Raising a lower bound with cutting planes, one fixed square at a time: one Si–C σ bond and two unpaired electrons of triplet vinylsilane

Triplet vinylsilane (C₂H₆Si, SMILES C=C[SiH3], with its heavy atoms numbered from the left). Its heavy atoms lie in the xy plane. Bond lengths in Å: C2–Si 1.87. We keep 4 electrons in 4 localized ROHF/6-31G orbitals of the triplet, and freeze the other 28. Filled in the mean field: 1 = σ(C2–Si). Half filled: 2 = pz(C2), 3 = p(C1). Empty: 4 = σ*(C2–Si).

Let a_p and b_p remove an up and a down electron from orbital p, and E_pq = a_p†a_q + b_p†b_q. Then H = Σ h_pq E_pq + ½ Σ (pq|rs) (E_pq E_rs − δ_qr E_ps) is defined by these rounded integrals, with h_pq = h_qp and (pq|rs) = (qp|rs) = (rs|pq). Any others are set to zero. That can drop small repulsion integrals, apart from their mean field, which we add to h. With that and the rounding, this H is only a model of the active space. Energies are in millihartree.
h11 = −1912, h22 = −1518, h33 = −1182, h44 = −1054, h13 = 11, h14 = −237, h34 = 4
(11|11) = 585, (11|22) = 452, (11|33) = 276, (11|44) = 471, (22|22) = 510, (22|33) = 296, (22|44) = 381, (33|33) = 523, (33|44) = 239, (44|44) = 428
(12|12) = 47, (13|13) = 19, (14|14) = 107, (24|24) = 18, (34|34) = 8
(11|13) = −46, (11|14) = 94, (11|34) = 3, (22|13) = −13, (22|14) = 114, (22|34) = −10, (33|13) = 49, (33|14) = 36, (33|34) = −34, (44|13) = −36, (44|14) = 59, (44|34) = 8
(12|23) = −3, (12|24) = 22, (13|34) = −8, (14|34) = −17

E₀ is the lowest energy of this finite-basis H for 4 electrons with total spin 1. ⟨H⟩ is linear in the moments γ_pq = ⟨E_pq⟩ and Γ(pq|rs) = ⟨E_pq E_rs⟩ − δ_qr γ_ps, the spin-free one- and two-electron reduced density matrices (RDMs). As H is real, we can take the state to be real, with γ_pq = γ_qp and Γ(pq|rs) = Γ(rs|pq) = Γ(qp|sr). Minimizing ⟨H⟩ over all values of the moments that meet a chosen set of necessary conditions is a semidefinite program, and gives a lower bound (the variational 2-RDM method, or bootstrap).

Our operators are the excitations E_pq, the triplet excitations M_pq = √6 b_p†a_q, the singlet pairs S_pq = b_q a_p + b_p a_q, the triplet pairs T_pq = √6 a_q a_p, the hole pairs S† and T†, and c_p = √2 a_p and c†. The square roots only clear fractions. Averaging a state over all directions of its spin leaves γ and Γ unchanged, so we always do so, for trial states too. Then γ and Γ determine the averages of our operators' products, through ⟨a_p†a_q⟩ = γ_pq/2, ⟨a_p†b_r†b_s a_q⟩ = [2Γ(pq|rs) + Γ(ps|rq)]/6 and ⟨a_p†a_r†a_s a_q⟩ = [Γ(pq|rs) − Γ(ps|rq)]/6, and the same with a and b exchanged.

The N-representability conditions that we impose are:
- Sum rules, two for the number of electrons and one for the total spin: Σ γ_pp = 4, Σ_r Γ(pq|rr) = 3γ_pq and Σ Γ(pq|qp) = −4.
- The square O†O has ⟨O†O⟩ ≥ 0 for every real combination O of the operators in a chosen basis, so that their moment matrix ⟨A†B⟩ is positive semidefinite. It has a block for each type of operator, and the constant 1 counts as type E. Complete blocks give the P (S, T), Q (S†, T†) and G (E, M) conditions.

For a cubic operator O, the three-body terms cancel in the anticommutator {O†, O} = O†O + OO†, which we take as its square. So ⟨{O†, O}⟩ ≥ 0 is one more condition on the same moments (Erdahl). Cubic operators in the basis get blocks of their own, with entries ⟨{A†, B}⟩. The blocks Ec and Ma hold the products E_pq c_r (spin 1/2) and M_pq a_r (spin 3/2), and if complete they give the T2 condition. Sc and Ta hold S_pq c_r (spin 1/2) and T_pq a_r (spin 3/2), and give T1. Not all are independent, as S_pq c_r + S_qr c_p + S_rp c_q = 0.

This H is small enough to diagonalize, so we do that first. To make a trial state, we take the main kets of the exact lowest state, and optimize and round their amplitudes. This trial state, which we don't normalize, gives an upper bound. In its kets, pq creates the singlet pair a_p†b_q† + a_q†b_p†, pp creates a_p†b_p†, and a lone p creates a_p†.
ψ = 500|11 2 3⟩ − 39|44 2 3⟩ + 20|24 1 3⟩ + 9|44 1 2⟩ + 8|34 1 2⟩ + 4|14 2 3⟩
Its energy is U ≈ −4262.903, and its correlation energy, counted from its first ket, is 9.9. The orbitals hold 1.99, 1.00, 1.00 and 0.01 electrons. By the gap we mean U minus the lower bound, and by a gain or loss a rise or fall of the lower bound. We also use E₀ to judge our progress and decide when to stop.

We start with every linear and quadratic operator in the basis. The bound is then −4263.849.

Instead of enlarging the basis, we now add cutting planes: single conditions ⟨{O†, O}⟩ ≥ 0, in which O has up to 5 terms with fixed coefficients. The most violated cut on a few operators is the lowest eigenvector of their moment matrix at the minimizer. We also try 1 − θ times that matrix plus θ times the trial state's, which favours an O that nearly annihilates ψ. The eigenvectors are scaled and rounded to integers.

If the square averages to −v at the minimizer and to s in ψ, then moving the minimizer a fraction v/(v + s) of the way to ψ satisfies the cut. So its gain has the ceiling gap × v/(v + s). At each step we search the cubic operators for small sets that give a violated cut, and shortlist up to ten by cheap estimates that use ψ. We make their cuts for θ = 0, 0.5, 0.8 and 0.95, and discard any that the minimizer satisfies. We try the rest by solving again, and keep the best. Those that we show or work through are picked afterwards: the winner, and a random sample that favours cuts from the same set. Choices are made before rounding, and ties or very near ties are broken arbitrarily. Gains, losses and computed bounds follow from the rounded gaps, so a very small gain or loss shows as zero. Moments, matrix entries, weights and other diagnostics are each rounded from unrounded values, so they can disagree in the last digits, or show as zero when small. Numbers are computed in floating point unless they are called proved. Proved bounds are rounded outwards, and the windows between them come from the printed numbers, as do percentages. By the minimizer we mean the optimal moments, taken near their analytic centre if they aren't unique.

The dual solution is a certificate: it writes ⟨H⟩ as the bound plus nonnegative terms, such as weighted squares. A term's slack is its value in ψ, so the slacks add up to the gap and show where the bound, or ψ, falls short. In a tight certificate, an operator's square can therefore have a large weight only if the operator nearly annihilates ψ. A certificate's split into squares isn't unique, so squares that we quote in different places can come from different splits.

Step 1. The gap is 0.946. We try 24 cuts, and show 6.
The minimizer has Γ(24|42) = −0.012 (−0.005 in ψ; coefficient 18 in ⟨H⟩, counting every term with this moment) and Γ(12|21) = −0.996 (−0.992 in ψ; coefficient 47 in ⟨H⟩). For A = S12c4, B = S24c1, C = S11c2 and D = S44c2,
⟨{A†, A}⟩ = 4 − 2γ11 − 2γ22 − 2γ44 + 2Γ(11|22) + Γ(11|44) + 2Γ(12|21) + Γ(22|44) = −0.0074
⟨{A†, B}⟩ = −2 + γ11 + γ22 + γ44 − Γ(11|22) − Γ(12|21) + Γ(14|41) − Γ(22|44) − Γ(24|42) = 0.0065, ⟨{B†, B}⟩ = 4 − 2γ11 − 2γ22 − 2γ44 + Γ(11|22) + Γ(11|44) + 2Γ(22|44) + 2Γ(24|42) = −0.0048
⟨{A†, C}⟩ = 2γ14 − 2Γ(11|14) + 2Γ(12|24) = −0.124, ⟨{B†, C}⟩ = 2γ14 − 2Γ(11|14) − 2Γ(12|24) − 2Γ(14|22) = 0.15, ⟨{C†, C}⟩ = 8 − 8γ11 − 4γ22 + 4Γ(11|11) + 4Γ(11|22) = 4.00
⟨{A†, D}⟩ = 2γ14 − 2Γ(12|24) − 2Γ(14|22) − 2Γ(14|44) = 0.127, ⟨{B†, D}⟩ = 2γ14 + 2Γ(12|24) − 2Γ(14|44) = −0.146, ⟨{C†, D}⟩ = 4Γ(14|14) = −0.67, ⟨{D†, D}⟩ = 8 − 4γ22 − 8γ44 + 4Γ(22|44) + 4Γ(44|44) = 4.00
In ψ, these entries are 0.0046; −0.00533, 0.0065; −0.1026, 0.12, 3.99; 0.1026, −0.12, −0.62, 3.99.
θ | O | ⟨{O†, O}⟩ | in ψ | ceiling | gain
0 | 13A − 13B + C − D | −9.1 | 1.3 | 0.83 | 0.334
0.5 | 15A − 15B + C − D | −13 | 0.8 | 0.89 | 0.366
0.8 | 18A − 17B + C − D | −18 | 0.3 | 0.93 | 0.394
0.95 | 21A − 17B + C − D | −21 | 0.2 | 0.94 | 0.440
0 | 7 E21c4 − 7 E24c1 − E21c1 + E24c4 | −2.8 | 0.26 | 0.87 | 0.348
0.8 | 30 S12c4 + S11c2 | −10 | 1.9 | 0.79 | 0.261
We keep the square of 21 S12c4 − 17 S24c1 + S11c2 − S44c2. To see why S12c4 and S11c2 go together, note that S12c4|24 1 3⟩ = −0.5 S11c2|11 2 3⟩ and S12c4|14 2 3⟩ = −0.5 S11c2|11 2 3⟩. In ψ, |24 1 3⟩, |14 2 3⟩ and |11 2 3⟩ have amplitudes 20, 4 and 500, so they cancel in S12c4 + 0.024 S11c2. Its square averages to 0.0019 in ψ, against 0.0046 for S12c4 alone.

Step 2. The gap is 0.506. We try 19 cuts, and show 5.
Terms with most slack, taking at most one from each block: the square of M14 − 0.23 M44 − 0.1 M34 − 0.08 M41 + … with weight 186 has 0.17; the square of T14† − 0.04 T13† + … with weight 17 has 0.07.
The minimizer has Γ(34|43) = −0.014 (−0.008 in ψ; coefficient 8 in ⟨H⟩). For A = S13c4 and B = S34c1,
⟨{A†, A}⟩ = 4 − 2γ11 − 2γ33 − 2γ44 + 2Γ(11|33) + Γ(11|44) + 2Γ(13|31) + Γ(33|44) = −0.007
⟨{A†, B}⟩ = −2 + γ11 + γ33 + γ44 − Γ(11|33) − Γ(13|31) + Γ(14|41) − Γ(33|44) − Γ(34|43) = 0.0104, ⟨{B†, B}⟩ = 4 − 2γ11 − 2γ33 − 2γ44 + Γ(11|33) + Γ(11|44) + 2Γ(33|44) + 2Γ(34|43) = −0.013
In ψ, these entries are 0.0001; 0, 0.
θ | O | ⟨{O†, O}⟩ | in ψ | ceiling | gain
0 | A − B | −0.041 | 0.0001 | 0.50 | 0.174
0.5 | 14 E21c4 − E21c1 | −2.1 | 0.46 | 0.42 | 0.073
0.8 | 30 S12c4 + S11c2 | −10 | 1.9 | 0.43 | 0.075
0.95 | 2 S14c2 − S12c4 | −0.071 | 0.0033 | 0.48 | 0.095
0 | 24 S12c4 − S44c2 | −6.1 | 1.7 | 0.40 | 0.071
We keep the square of S13c4 − S34c1. Since S34c1 takes an electron from the nearly empty σ*(C2–Si), and its adjoint puts an electron into the nearly full σ(C2–Si), both nearly annihilate ψ, and its square averages to about 0 there.

Step 3. The gap is 0.332. We try 15 cuts, and show 6.
Slack in each block or other part of the certificate, leaving out any that rounds to zero: E 0.054, M 0.104, S 0.087, S† 0.079, cuts 0.008.
Terms with most slack: the square of M14 − 0.17 M44 − 0.08 M34 − 0.08 M41 + … with weight 181 has 0.10; the square of S23 + 0.05 S24 + … with weight 27 has 0.09.
The minimizer has Γ(12|21) = −0.996 (−0.992 in ψ; coefficient 47 in ⟨H⟩). For A = E21c4, B = E21c1 and C = E24c4,
⟨{A†, A}⟩ = 2γ22 + Γ(11|44) + 2Γ(12|21) − Γ(22|44) = −0.0065
⟨{A†, B}⟩ = Γ(11|14) − Γ(12|24) − Γ(14|22) = 0.054, ⟨{B†, B}⟩ = γ22 + Γ(11|11) − Γ(11|22) = 1.00
⟨{A†, C}⟩ = Γ(12|24) + Γ(14|44) = −0.054, ⟨{B†, C}⟩ = Γ(14|14) = −0.16, ⟨{C†, C}⟩ = γ22 − Γ(22|44) + Γ(44|44) = 1.00
In ψ, these entries are 0.00457; 0.0513, 1.00; −0.0513, −0.15, 1.00.
θ | O | ⟨{O†, O}⟩ | in ψ | ceiling | gain
0 | 16A − B + C | −2.8 | 0.19 | 0.31 | 0.058
0.5 | 18A − B + C | −3.7 | 0.09 | 0.32 | 0.061
0.8 | 19A − B + C | −4.1 | 0.05 | 0.33 | 0.062
0.95 | 21A − B + C | −5.1 | 0.01 | 0.33 | 0.062
0 | 13 E21c4 − E21c1 | −1.5 | 0.44 | 0.257 | 0.044
0.5 | 15 E21c4 + E24c4 | −2.1 | 0.49 | 0.269 | 0.046
We keep the square of 21 E21c4 − E21c1 + E24c4. Note that E21c4|24 1 3⟩ = E21c1|11 2 3⟩ and E21c4|14 2 3⟩ = E21c1|11 2 3⟩. In ψ, |24 1 3⟩, |14 2 3⟩ and |11 2 3⟩ have amplitudes 20, 4 and 500, so they cancel in E21c4 − 0.048 E21c1. Its square averages to 0.0019 in ψ, against 0.0046 for E21c4 alone.

Step 4. The gap is 0.270. We try 17 cuts, and show 6.
For A = S23c1 and B = S34c2,
⟨{A†, A}⟩ = 4 − 2γ11 − 2γ22 − 2γ33 + Γ(11|22) + Γ(11|33) + 2Γ(22|33) + 2Γ(23|32) = 0.0001
⟨{A†, B}⟩ = γ14 + Γ(12|24) − Γ(13|34) − Γ(14|33) = −0.0702, ⟨{B†, B}⟩ = 4 − 2γ22 − 2γ33 − 2γ44 + Γ(22|33) + Γ(22|44) + 2Γ(33|44) + 2Γ(34|43) = 0.99
In ψ, these entries are 0.00654; −0.060, 1.00.
θ | O | ⟨{O†, O}⟩ | in ψ | ceiling | gain
0 | 12A + B | −0.68 | 0.50 | 0.156 | 0.048
0.5 | 13A + B | −0.82 | 0.55 | 0.162 | 0.051
0.8 | 14A + B | −1.0 | 0.60 | 0.169 | 0.052
0.8 | 13 E32c1 + 3 E22c2 − 3 E32c3 − 3 E33c2 + E34c2 | −1.5 | 0.66 | 0.188 | 0.067
0 | 12 S23c4 + S13c2 | −0.69 | 0.46 | 0.162 | 0.054
0.95 | 14 S23c1 − S24c3 | −0.94 | 0.61 | 0.164 | 0.051
We keep the square of 13 E32c1 + 3 E22c2 − 3 E32c3 − 3 E33c2 + E34c2.

Step 5. The gap is 0.203. We try 14 cuts, and show 7.
Slack by part: E 0.023, M 0.057, S 0.023, S† 0.044, cuts 0.056.
Terms with most slack: the square of M14 − 0.08 M41 − 0.07 M34 − 0.06 M44 + … with weight 180 has 0.06; the square of E32c1 + 0.23 E22c2 − 0.23 E32c3 − 0.23 E33c2 + … with weight 12 has 0.05.
The minimizer has Γ(11|34) = 0.004 (0.000 in ψ; coefficient 6 in ⟨H⟩) and Γ(33|34) = 0.0010 (0.0000 in ψ; coefficient −68 in ⟨H⟩). For A = S33c1 and B = S34c1,
⟨{A†, A}⟩ = 8 − 4γ11 − 8γ33 + 4Γ(11|33) + 4Γ(33|33) = 0.001
⟨{A†, B}⟩ = −4γ34 + 2Γ(11|34) + 4Γ(33|34) = 0.0054, ⟨{B†, B}⟩ = 4 − 2γ11 − 2γ33 − 2γ44 + Γ(11|33) + Γ(11|44) + 2Γ(33|44) + 2Γ(34|43) = −0.0021
In ψ, these entries are 0.0013; 0, 0.
θ | O | ⟨{O†, O}⟩ | in ψ | ceiling | gain
0 | A − B | −0.012 | 0.0013 | 0.183 | 0.018
0.5 | 2B − A | −0.029 | 0.0013 | 0.194 | 0.012
0.95 | 4B − A | −0.076 | 0.0013 | 0.200 | 0.006
0 | 13 E42c3 + 13 E43c2 − 2 E33c2 + E11c2 + E12c3 | −0.50 | 0.71 | 0.084 | 0.018
0.5 | 14 S23c4 + S13c2 | −0.61 | 0.54 | 0.108 | 0.024
0.5 | S22c3 + S22c4 | −0.010 | 0 | 0.203 | 0.014
0.95 | 14 S23c1 + S34c2 | −0.53 | 0.60 | 0.095 | 0.019
We keep the square of 14 S23c4 + S13c2. Note that S23c4|24 1 3⟩ = −S13c2|11 2 3⟩ and S23c4|34 1 2⟩ = −S13c2|11 2 3⟩. In ψ, |24 1 3⟩, |34 1 2⟩ and |11 2 3⟩ have amplitudes 20, 8 and 500, so they cancel in S23c4 + 0.056 S13c2. Its square averages to 0.0026 in ψ, against 0.0062 for S23c4 alone.

Step 6. The gap is 0.179. We try 11 cuts, and show 3.
The minimizer has Γ(13|13) = −0.0006 (0.0000 in ψ; coefficient 19 in ⟨H⟩) and γ44 = 0.0153 (0.0149 in ψ). For A = S11c4 and B = S33c4,
⟨{A†, A}⟩ = 8 − 8γ11 − 4γ44 + 4Γ(11|11) + 4Γ(11|44) = −0.0001
⟨{A†, B}⟩ = 4Γ(13|13) = −0.00237, ⟨{B†, B}⟩ = 8 − 8γ33 − 4γ44 + 4Γ(33|33) + 4Γ(33|44) = −0.0009
In ψ, these entries are 0; 0, 0.
θ | O | ⟨{O†, O}⟩ | in ψ | ceiling | gain
0 | A + B | −0.0057 | 0 | 0.179 | 0.014
0 | 2 S33c4 − 2 S34c1 + S13c4 | −0.048 | 0.0001 | 0.179 | 0.013
0.8 | 28 S23c1 + 19 S24c1 + 2 S34c2 + S44c2 | −8.0 | 4.2 | 0.117 | 0.006
We keep the square of S11c4 + S33c4. Since S11c4 takes an electron from the nearly empty σ*(C2–Si), and its adjoint puts an electron into the nearly full σ(C2–Si), both nearly annihilate ψ, and its square averages to about 0 there.

Step 7. The gap is 0.165. We try 17 cuts, and show 6.
The minimizer has Γ(11|34) = 0.004 (0.000 in ψ; coefficient 6 in ⟨H⟩) and Γ(33|34) = 0.0007 (0.0000 in ψ; coefficient −68 in ⟨H⟩). For A = S33c1 and B = S34c1,
⟨{A†, A}⟩ = 8 − 4γ11 − 8γ33 + 4Γ(11|33) + 4Γ(33|33) = −0.001
⟨{A†, B}⟩ = −4γ34 + 2Γ(11|34) + 4Γ(33|34) = 0.0034, ⟨{B†, B}⟩ = 4 − 2γ11 − 2γ33 − 2γ44 + Γ(11|33) + Γ(11|44) + 2Γ(33|44) + 2Γ(34|43) = −0.00317
In ψ, these entries are 0.0013; 0, 0.
θ | O | ⟨{O†, O}⟩ | in ψ | ceiling | gain
0 | A − B | −0.011 | 0.0013 | 0.148 | 0.020
0.5 | 2B − A | −0.027 | 0.0013 | 0.157 | 0.010
0.95 | 5B − A | −0.11 | 0.001 | 0.164 | 0.004
0.8 | 2 S34c1 − S14c3 | −0.025 | 0.0001 | 0.164 | 0.002
0.5 | 2 S33c2 − S23c1 | −0.015 | 0.012 | 0.092 | 0.009
0 | 12 S23c1 − 11 S33c2 + S34c2 | −1.3 | 0.66 | 0.109 | 0.013
We keep the square of S33c1 − S34c1.

Step 8. The gap is 0.145. We try 14 cuts, and show 5.
Terms with most slack: the square of M14 − 0.08 M41 − 0.05 M44 − 0.05 M34 + … with weight 191 has 0.042; the square of E32c1 + 0.23 E22c2 − 0.23 E32c3 − 0.23 E33c2 + … with weight 6.3 has 0.024; the square of S23c4 + 0.07 S13c2 with weight 7.7 has 0.021.
The minimizer has Γ(23|42) = −0.005 (0.001 in ψ; coefficient 0 in ⟨H⟩). For A = S23c4 and B = S33c2,
⟨{A†, A}⟩ = 4 − 2γ22 − 2γ33 − 2γ44 + 2Γ(22|33) + Γ(22|44) + 2Γ(23|32) + Γ(33|44) = 0.004
⟨{A†, B}⟩ = 2γ34 + 2Γ(23|42) − 2Γ(33|34) = −0.0080, ⟨{B†, B}⟩ = 8 − 4γ22 − 8γ33 + 4Γ(22|33) + 4Γ(33|33) = 0.0009
In ψ, these entries are 0.0062; 0.0020, 0.0013.
θ | O | ⟨{O†, O}⟩ | in ψ | ceiling | gain
0 | A + B | −0.011 | 0.012 | 0.069 | 0.004
0.5 | 2B + A | −0.024 | 0.019 | 0.081 | 0.004
0 | 13 E23c1 + 13 E24c1 + E21c1 − E24c3 − E24c4 | −2.6 | 1.0 | 0.105 | 0.005
0.95 | S14c3 + S34c1 | −0.0050 | 0.00013 | 0.141 | 0.011
0.5 | 25 S23c1 + 21 S24c1 + 2 S34c2 + S44c2 | −7.3 | 4.1 | 0.093 | 0.005
We keep the square of S14c3 + S34c1.

Step 9. The gap is 0.134. We try 11 cuts, and show 5.
Slack by part: E 0.012, M 0.042, S 0.005, S† 0.017, cuts 0.058.
The minimizer has Γ(13|33) = −0.005 (0.000 in ψ; coefficient 98 in ⟨H⟩). For A = S13c4, B = S33c4 and C = S34c1,
⟨{A†, A}⟩ = 4 − 2γ11 − 2γ33 − 2γ44 + 2Γ(11|33) + Γ(11|44) + 2Γ(13|31) + Γ(33|44) = 0
⟨{A†, B}⟩ = −4γ13 + 4Γ(13|33) + 2Γ(13|44) = −0.0035, ⟨{B†, B}⟩ = 8 − 8γ33 − 4γ44 + 4Γ(33|33) + 4Γ(33|44) = 0.002
⟨{A†, C}⟩ = −2 + γ11 + γ33 + γ44 − Γ(11|33) − Γ(13|31) + Γ(14|41) − Γ(33|44) − Γ(34|43) = 0.0001, ⟨{B†, C}⟩ = 2γ13 − 2Γ(13|33) + 2Γ(14|43) = 0.0025, ⟨{C†, C}⟩ = 4 − 2γ11 − 2γ33 − 2γ44 + Γ(11|33) + Γ(11|44) + 2Γ(33|44) + 2Γ(34|43) = 0.000
In ψ, these entries are 0.0001; 0, 0; 0, 0, 0.
θ | O | ⟨{O†, O}⟩ | in ψ | ceiling | gain
0 | A + B − C | −0.010 | 0.0001 | 0.133 | 0.009
0 | E12c2 + E32c2 | −0.0012 | 0 | 0.134 | 0.003
0.5 | 15 E24c1 + 12 E23c1 + E21c1 − E24c3 − E24c4 | −2.9 | 0.91 | 0.102 | 0.004
0.5 | S13c4 + S33c4 | −0.0052 | 0.00013 | 0.131 | 0.007
0.5 | 24 S23c1 + 20 S24c1 + 2 S34c2 + S44c2 | −7.0 | 3.9 | 0.086 | 0.004
We keep the square of S13c4 + S33c4 − S34c1.

Step 10. The gap is 0.125. We try 17 cuts, and show 5.
The minimizer has Γ(33|44) = 0.0149 (0.0142 in ψ) and Γ(14|34) = 0.0207 (0.0178 in ψ; coefficient −34 in ⟨H⟩). For A = E43c3 and B = E13c4,
⟨{A†, A}⟩ = γ44 + Γ(33|33) − Γ(33|44) = 0.00035
⟨{A†, B}⟩ = −2Γ(14|34) = −0.0413, ⟨{B†, B}⟩ = 2γ11 − Γ(11|44) + 2Γ(13|31) + Γ(33|44) = 1.996
In ψ, these entries are 0.00064; −0.0357, 2.00.
θ | O | ⟨{O†, O}⟩ | in ψ | ceiling | gain
0 | 40A + B | −0.75 | 0.17 | 0.102 | 0.003
0.8 | 14 E23c1 − E24c3 | −0.043 | 0.61 | 0.008 | 0.000
0.8 | 14 E23c1 + 9 E24c1 − E24c3 − E24c4 | −2.2 | 1.0 | 0.086 | 0.005
0.5 | 11 E24c1 + 9 E23c1 − E24c4 | −1.1 | 1.1 | 0.063 | 0.003
0 | 23 S23c1 + 20 S24c1 + 2 S34c2 + S44c2 | −6.4 | 3.8 | 0.078 | 0.004
We keep the square of 14 E23c1 + 9 E24c1 − E24c3 − E24c4.

Step 11. The gap is 0.120. We try 23 cuts, and show 4.
For A = S33c1 and B = S44c3,
⟨{A†, A}⟩ = 8 − 4γ11 − 8γ33 + 4Γ(11|33) + 4Γ(33|33) = 0.0004
⟨{A†, B}⟩ = −4Γ(14|34) = −0.082, ⟨{B†, B}⟩ = 8 − 4γ33 − 8γ44 + 4Γ(33|44) + 4Γ(44|44) = 3.99
In ψ, these entries are 0.001285; −0.071387, 3.99.
θ | O | ⟨{O†, O}⟩ | in ψ | ceiling | gain
0 | 40A + B | −1.9 | 0.34 | 0.102 | 0.001
0.5 | 21 E21c4 − 13 E23c4 − E21c1 + E21c3 + E24c4 | −2.0 | 0.52 | 0.095 | 0.007
0.8 | 14 E23c4 − 4 E21c4 − E21c3 | −0.17 | 0.62 | 0.026 | 0.003
0 | 35 S23c4 − 28 S12c4 − 2 S12c3 − S11c2 | −5.9 | 5.1 | 0.064 | 0.004
We keep the square of 21 E21c4 − 13 E23c4 − E21c1 + E21c3 + E24c4. Note that E23c4|24 1 3⟩ = E21c3|11 2 3⟩ and E23c4|34 1 2⟩ = E21c3|11 2 3⟩. In ψ, |24 1 3⟩, |34 1 2⟩ and |11 2 3⟩ have amplitudes 20, 8 and 500, so they cancel in E23c4 − 0.056 E21c3. Its square averages to 0.0027 in ψ, against 0.0062 for E23c4 alone.

Steps 12 to 21, showing only what we keep:
step | gap | θ | O | ⟨{O†, O}⟩ | in ψ | ceiling | gain
12 | 0.113 | 0.95 | 40 S33c1 − 31 S34c1 + 21 S13c4 + S44c3 | −3.7 | 0.15 | 0.109 | 0.009
13 | 0.104 | 0.5 | 40 S12c4 − 16 S23c1 + S11c2 − S34c2 − S44c2 | −1.8 | 0.73 | 0.074 | 0.002
14 | 0.102 | 0 | 15 S23c1 + 14 S14c2 − S24c3 | −0.61 | 0.33 | 0.066 | 0.004
15 | 0.098 | 0 | 40 S24c1 + 27 S23c4 − 2 S12c3 − S11c2 + S44c2 | −2.1 | 2.8 | 0.042 | 0.005
16 | 0.093 | 0.5 | 37 S44c1 + 29 S34c1 − 24 S13c4 + S11c3 | −4.0 | 0.23 | 0.088 | 0.003
17 | 0.090 | 0.8 | 19 E24c1 + E21c1 − E24c4 | −0.21 | 0.12 | 0.057 | 0.001
18 | 0.089 | 0 | 17 S23c4 − 15 S33c2 − S12c3 | −0.26 | 0.12 | 0.061 | 0.004
19 | 0.085 | 0.5 | 31 S14c2 + 16 S23c1 − 14 S33c2 + 5 S23c4 − S24c3 | −0.55 | 0.28 | 0.056 | 0.002
20 | 0.083 | 0 | 3 S11c4 + 3 S14c3 + S33c1 | −0.0084 | 0.00071 | 0.077 | 0.001
21 | 0.082 | 0 | 19 S23c4 − 17 S33c2 + 9 S14c2 − S12c3 | −0.082 | 0.17 | 0.027 | 0.001

With 21 cuts, the bound is −4262.984 and the gap is 0.081. We stop here to keep the program small. These are the cuts' weights in the final certificate, and what each is now worth:
step | gain when added | weight now | loss if removed now
1 | 0.440 | 0.003 | 0.000
2 | 0.174 | 0 | 0.000
3 | 0.062 | 0 | 0.000
4 | 0.067 | 0 | 0.000
5 | 0.024 | 0 | 0.000
6 | 0.014 | 7.5 | 0.018
7 | 0.020 | 0 | 0.000
8 | 0.011 | 2.5 | 0.003
9 | 0.009 | 2.7 | 0.011
10 | 0.005 | 0 | 0.000
11 | 0.007 | 0 | 0.000
12 | 0.009 | 0.0030 | 0.009
13 | 0.002 | 0.022 | 0.021
14 | 0.004 | 0 | 0.000
15 | 0.005 | 0 | 0.000
16 | 0.003 | 0.0031 | 0.009
17 | 0.001 | 0.056 | 0.009
18 | 0.004 | 0 | 0.000
19 | 0.002 | 0 | 0.000
20 | 0.001 | 0.40 | 0.002
21 | 0.001 | 0.021 | 0.001
Putting the cuts' terms into the basis instead (34 more operators), so that the solver can choose the coefficients, leaves a gap of 0.060.

For comparison, we can always take the most violated cut that we find, with θ = 0. To offset the factors √6, we divide the violations in blocks Ma and Ta by 1.5 before comparing them. That gives these cuts and gaps: 7 E21c4 − 7 E24c1 − E21c1 + E24c4 → 0.598; S12c4 − S14c2 → 0.461; S13c4 − S34c1 → 0.353; 2 S34c1 − S14c3 → 0.344; 12 S23c1 − 7 S33c2 + S34c2 → 0.310; 12 E23c4 + 6 E21c4 − 5 E23c3 − E21c3 → 0.283; 22 S23c1 − 19 S24c1 + 13 S12c4 + S11c2 − S24c3 → 0.273; S11c4 − S13c4 − S33c1 + S34c1 → 0.248; 2 S33c4 + S22c3 → 0.233; 10 E21c4 − 10 E24c1 − 6 E23c1 − E21c1 + E24c4 → 0.214. After as many cuts, the search above had 0.120.

Completing every cubic block would leave a gap of 0.020.

The sum-of-squares certificate for the conditions that we chose, rounded to rational numbers and verified in exact arithmetic, proves E₀ ≥ −4262.984.

With the trial state, we have proved −4262.984 ≤ E₀ ≤ −4262.903, a window of 0.081, or 0.82% of ψ's correlation energy. Our earlier diagonalization gave E₀ ≈ −4262.922, so the lower bound is off by 0.062 and the upper by 0.019.